First stop band for sound in a laminate of two layers

Longitudinal waves cross an infinite laminate of period 1, obeying −(p u′)′ = λ w u with λ = (2πν)². Its layers have thicknesses d = 0.3 and 0.7, moduli p = 50 and 20, and densities w = 8 and 5. Bound the frequencies ν₁ and ν₂ at the edges of the first gap.

Bounds are rounded outwards (lower ones down, upper ones up). Percentages come from the printed numbers, and those after “at least” are rounded down.

The edges are the two lowest antiperiodic eigenvalues λⱼ = 1/xⱼ, and by Hadamard's theorem the period's transfer matrix has (2 + tr T)/4 = Π(1 − λxⱼ). A layer with r = d/p, m = wd and φ² = λrm multiplies (u, pu′) by [[cos φ, r sin φ/φ], [−λm sin φ/φ, cos φ]]. The running product T is a power series with exact rational coefficients, shown here cut short and rounded:

through layer | r | m | T₁₁ | T₁₂ | T₂₁ | T₂₂
1 | 0.006 | 2.4 | 1 − 0.0072λ + 8.6400×10⁻⁶λ² | 0.006 − 0.0000144λ | −2.4λ + 0.00576λ² | 1 − 0.0072λ + 8.6400×10⁻⁶λ²
2 | 0.035 | 3.5 | 1 − 0.15245λ + 0.0029915λ² | 0.041 − 0.0013485λ | −5.9λ + 0.24942λ² | 1 − 0.08945λ + 0.0015541λ²

The full, unrounded product has
(2 + tr T)/4 ≈ 1 − 0.060475 λ + 0.001136388 λ² − 8.408412×10⁻⁶ λ³ + 3.320673×10⁻⁸ λ⁴ − 8.152674×10⁻¹¹ λ⁵ + …

The xⱼ are the Green's operator's eigenvalues, all positive, and Newton's identities give its traces sₙ = Σ xⱼⁿ:
s₁ = Σr Σm/4 = 0.041×5.9/4 = 0.060475
s₂ ≈ 0.060475 s₁ − 0.001136388 × 2 ≈ 0.001384450
s₃ ≈ 0.060475 s₂ − 0.001136388 s₁ + 8.408412×10⁻⁶ × 3 ≈ 4.022679×10⁻⁵
s₄ ≈ 0.060475 s₃ − 0.001136388 s₂ + 8.408412×10⁻⁶ s₁ − 3.320673×10⁻⁸ × 4 ≈ 1.235115×10⁻⁶
s₅ ≈ 0.060475 s₄ − 0.001136388 s₃ + 8.408412×10⁻⁶ s₂ − 3.320673×10⁻⁸ s₁ + 8.152674×10⁻¹¹ × 5 ≈ 3.902082×10⁻⁸

Since x₁ ≤ s₁, ν₁ ≥ 0.647 (Lyapunov, Krein). The ratio sₙ/sₙ₋₁ bounds x₁ from below, being a weighted mean of the xⱼ. Likewise the roots of (s₃ − xs₂)(s₅ − xs₄) = (s₄ − xs₃)² are Ritz values, and bound x₁ and x₂ from below. From these s₂ to s₅, x² − 0.0472717x + 0.000481398 ≈ 0, so x₁ ≥ 0.032425 and x₂ ≥ 0.0148. Each leaves less of s₅ for the other: x₁⁵ + x₂⁵ ≤ s₅, with x₂ ≤ x₁, gives x₁ ≤ 0.032860 and x₂ ≤ 0.0200. The exact traces confirm all four. Without rounding, in terms of ν = 1/(2π√x), and ending at other traces, against a true gap of about 0.32987 (uncertified, from the roots of 2 + tr T):

last trace | ν₁ | ν₂ | share of the gap proved
1 | ≥ 0.647 | ≥ 0.915 | none
2 | [0.825, 1.052] | ≥ 0.981 | none
3 | [0.859, 0.934] | ≥ 1.00 | 20.0%
4 | [0.871, 0.903] | [1.04, 2.11] | 41.5%
5 | [0.8780, 0.8839] | [1.12, 1.31] | 71.6%
6 | [0.87975, 0.88029] | [1.190, 1.223] | 93.9%
7 | [0.879926, 0.879968] | [1.2067, 1.2116] | 99.0%
8 | [0.8799405, 0.8799438] | [1.20935, 1.21007] | 99.9%
9 | [0.8799416, 0.8799419] | [1.20974, 1.20985] | 99.98%

Nine traces take 23 ms and forbid 0.8799419 < ν < 1.20974, a band 32% as wide as its central frequency. By their upper bounds, the two edges supply at least 54% and 28% of s₁, and 87% and 12% of s₃. The travel time is Σ√(rm) ≈ 0.120 + 0.350, so Bragg's condition gives ν ≈ 1.06, inside the gap.